Positive operators on three qubits: is (A + B)² ≥ A²?

X, Y, Z are Pauli matrices, and a string is a product of them. Show that A and B are nonnegative, and decide whether (A + B)² ≥ A², as it would be for numbers.
  (a) A = 6 − X₃ + 3Z₂X₃ − 4Z₁Z₃; B = 11 + 4X₁Z₂ − 4X₁Z₃ − 4Y₁Y₃
  (b) A = 8 − 4X₃ − 3Z₂X₃ − 3Z₁Z₃; B = 7 − X₁Z₂ − 2X₁Z₃ + 4Y₁Y₃
  (c) A = 6 + X₃ + 4Z₂X₃ + 3Z₁Z₃; B = 7 − 4X₁Z₂ + X₁Z₃ − 4Y₁Y₃
  (d) A = 7 − 4X₃ − 2Z₂X₃ − 3Z₁Z₃; B = 5 + X₁Z₂ − X₁Z₃ + 3Y₁Y₃

Bounds are rounded outwards (lower ones down, upper ones up).

(a) A sum Σ aP of mutually anticommuting strings squares to Σ a², so it is at least −√(Σ a²). Splitting the terms into such groups,
  3Z₂X₃ − 4Z₁Z₃ ≥ −√(9 + 16) = −5
  −X₃ ≥ −1
and A ≥ 0. Likewise
  4X₁Z₂ − 4Y₁Y₃ ≥ −√(16 + 16) = −4√2
  −4X₁Z₃ ≥ −4
and B ≥ 7 − 4√2 ≥ 1.34. If A and B commuted, that would settle it. But AB − BA = −8iX₁Y₃ + 8iY₁Z₃ + 24iX₁Z₂Y₃ − 56iY₁Z₂Z₃ + 32iY₁.

Anticommuting pairs drop out of the symmetric product: AB + BA = 132 − 8X₁Z₂X₃ − 22X₃ − 8X₁X₃ + 66Z₂X₃ − 88Z₁Z₃ + 48X₁Z₂ − 48X₁Z₃ − 48Y₁Y₃, and B² = 169 − 32Z₂Z₃ + 88X₁Z₂ + 32Z₁X₃ − 88X₁Z₃ − 88Y₁Y₃. The question is whether M = (A + B)² − A² = AB + BA + B² = 301 + 2H is nonnegative, where H = −4X₁Z₂X₃ − 11X₃ − 4X₁X₃ + 33Z₂X₃ − 44Z₁Z₃ + 68X₁Z₂ − 68X₁Z₃ − 68Y₁Y₃ − 16Z₂Z₃ + 16Z₁X₃.

Take the state (unnormalized, with Z = 1 on ↑):
  7|↑↓↑⟩ + 3|↑↓↓⟩ + 5|↓↓↑⟩ − 2|↓↓↓⟩ on sites 1, 2 and 3, with ⟨X₃⟩ = 22/87, ⟨X₁Z₂⟩ = −2/3, ⟨X₁X₃⟩ = 2/87, ⟨X₁Z₃⟩ = 82/87, ⟨Y₁Y₃⟩ = 2/3, ⟨Z₁X₃⟩ = 62/87, ⟨Z₁Z₃⟩ = 19/87, ⟨Z₂X₃⟩ = −22/87, ⟨Z₂Z₃⟩ = −61/87, ⟨X₁Z₂X₃⟩ = −2/87
This gives ⟨H⟩ = −4·(−2/87) − 11·(22/87) − 4·(2/87) + 33·(−22/87) − 44·(19/87) + 68·(−2/3) − 68·(82/87) − 68·(2/3) − 16·(−61/87) + 16·(62/87) ≤ −152.8735. Then ⟨M⟩ ≤ 301 + 2·(−152.8735) = −4.747, so the inequality is false. M's least eigenvalue (uncertified) is about −4.873.

(b) Grouping the terms,
  −4X₃ − 3Z₁Z₃ ≥ −√(16 + 9) = −5
  −3Z₂X₃ ≥ −3
and A ≥ 0. Likewise
  −X₁Z₂ + 4Y₁Y₃ ≥ −√(1 + 16) = −√17
  −2X₁Z₃ ≥ −2
and B ≥ 5 − √17 ≥ 0.87. But AB − BA = −16iX₁Y₃ − 32iY₁Z₃ − 12iX₁Z₂Y₃ − 18iY₁Z₂Z₃ + 12iY₁.

Now AB + BA = 112 + 8X₁Z₂X₃ − 56X₃ + 30X₁X₃ − 42Z₂X₃ − 42Z₁Z₃ − 16X₁Z₂ − 32X₁Z₃ + 64Y₁Y₃, and B² = 70 + 4Z₂Z₃ − 14X₁Z₂ − 16Z₁X₃ − 28X₁Z₃ + 56Y₁Y₃. The question is whether M = AB + BA + B² = 182 + 2H is nonnegative, where H = 4X₁Z₂X₃ − 28X₃ + 15X₁X₃ − 21Z₂X₃ − 21Z₁Z₃ − 15X₁Z₂ − 30X₁Z₃ + 60Y₁Y₃ + 2Z₂Z₃ − 8Z₁X₃.

Take the state:
  5|↑↑↑⟩ − 2|↑↑↓⟩ + 5|↓↑↑⟩ + 6|↓↑↓⟩ on sites 1, 2 and 3, with ⟨X₃⟩ = ⟨X₁X₃⟩ = ⟨Z₂X₃⟩ = ⟨X₁Z₂X₃⟩ = 4/9, ⟨X₁Z₂⟩ = 13/45, ⟨X₁Z₃⟩ = 37/45, ⟨Y₁Y₃⟩ = ⟨Z₁X₃⟩ = −8/9, ⟨Z₁Z₃⟩ = 16/45, ⟨Z₂Z₃⟩ = 1/9
This gives ⟨H⟩ = 4·(4/9) − 28·(4/9) + 15·(4/9) − 21·(4/9) − 21·(16/45) − 15·(13/45) − 30·(37/45) + 60·(−8/9) + 2·(1/9) − 8·(−8/9) = −479/5 = −95.8. Then ⟨M⟩ = 182 + 2·(−95.8) = −9.6, so the inequality is false. M's least eigenvalue is about −9.900.

(c) Grouping the terms,
  4Z₂X₃ + 3Z₁Z₃ ≥ −√(16 + 9) = −5
  X₃ ≥ −1
and A ≥ 0. Likewise
  −4X₁Z₂ − 4Y₁Y₃ ≥ −√(16 + 16) = −4√2
  X₁Z₃ ≥ −1
and B ≥ 6 − 4√2 ≥ 0.34. But AB − BA = −2iX₁Y₃ − 8iY₁Z₃ − 8iX₁Z₂Y₃ − 56iY₁Z₂Z₃ + 6iY₁.

Now AB + BA = 84 − 8X₁Z₂X₃ + 14X₃ − 8X₁X₃ + 56Z₂X₃ + 42Z₁Z₃ − 48X₁Z₂ + 12X₁Z₃ − 48Y₁Y₃, and B² = 82 − 8Z₂Z₃ − 56X₁Z₂ − 8Z₁X₃ + 14X₁Z₃ − 56Y₁Y₃. The question is whether M = AB + BA + B² = 166 + 2H is nonnegative, where H = −4X₁Z₂X₃ + 7X₃ − 4X₁X₃ + 28Z₂X₃ + 21Z₁Z₃ − 52X₁Z₂ + 13X₁Z₃ − 52Y₁Y₃ − 4Z₂Z₃ − 4Z₁X₃.

Take the state:
  3|↑↑↑⟩ − 6|↑↑↓⟩ − |↓↑↑⟩ − 4|↓↑↓⟩ on sites 1, 2 and 3, with ⟨X₃⟩ = ⟨Z₂X₃⟩ = −14/31, ⟨X₁Z₂⟩ = 21/31, ⟨X₁X₃⟩ = ⟨Z₁Z₃⟩ = ⟨X₁Z₂X₃⟩ = −6/31, ⟨X₁Z₃⟩ = −27/31, ⟨Y₁Y₃⟩ = 18/31, ⟨Z₁X₃⟩ = −22/31, ⟨Z₂Z₃⟩ = −21/31
This gives ⟨H⟩ = −4·(−6/31) + 7·(−14/31) − 4·(−6/31) + 28·(−14/31) + 21·(−6/31) − 52·(21/31) + 13·(−27/31) − 52·(18/31) − 4·(−21/31) − 4·(−22/31) = −2775/31 ≤ −89.5161. Then ⟨M⟩ = 166 + 2·(−2775/31) = −404/31 ≤ −13.0322, so the inequality is false. M's least eigenvalue is about −13.329.

(d) Grouping the terms,
  −4X₃ − 3Z₁Z₃ ≥ −√(16 + 9) = −5
  −2Z₂X₃ ≥ −2
and A ≥ 0. Likewise
  X₁Z₂ + 3Y₁Y₃ ≥ −√(1 + 9) = −√10
  −X₁Z₃ ≥ −1
and B ≥ 4 − √10 ≥ 0.83. But AB − BA = −8iX₁Y₃ − 24iY₁Z₃ − 4iX₁Z₂Y₃ − 18iY₁Z₂Z₃ + 6iY₁.

Now AB + BA = 70 − 8X₁Z₂X₃ − 40X₃ + 14X₁X₃ − 20Z₂X₃ − 30Z₁Z₃ + 14X₁Z₂ − 14X₁Z₃ + 42Y₁Y₃, and B² = 36 − 2Z₂Z₃ + 10X₁Z₂ − 6Z₁X₃ − 10X₁Z₃ + 30Y₁Y₃. The question is whether M = AB + BA + B² = 106 + 2H is nonnegative, where H = −4X₁Z₂X₃ − 20X₃ + 7X₁X₃ − 10Z₂X₃ − 15Z₁Z₃ + 12X₁Z₂ − 12X₁Z₃ + 36Y₁Y₃ − Z₂Z₃ − 3Z₁X₃.

Take the state:
  2|↑↑↑⟩ − 3|↑↑↓⟩ + 4|↓↑↑⟩ + 6|↓↑↓⟩ on sites 1, 2 and 3, with ⟨X₃⟩ = ⟨Z₂X₃⟩ = 36/65, ⟨X₁Z₂⟩ = −4/13, ⟨X₁X₃⟩ = ⟨X₁Z₂X₃⟩ = 0, ⟨X₁Z₃⟩ = 4/5, ⟨Y₁Y₃⟩ = −48/65, ⟨Z₁X₃⟩ = −12/13, ⟨Z₁Z₃⟩ = 3/13, ⟨Z₂Z₃⟩ = −5/13
This gives ⟨H⟩ = −20·(36/65) − 10·(36/65) − 15·(3/13) + 12·(−4/13) − 12·(4/5) + 36·(−48/65) + 5/13 − 3·(−12/13) = −284/5 = −56.8. Then ⟨M⟩ = 106 + 2·(−56.8) = −7.6, so the inequality is false. M's least eigenvalue is about −7.833.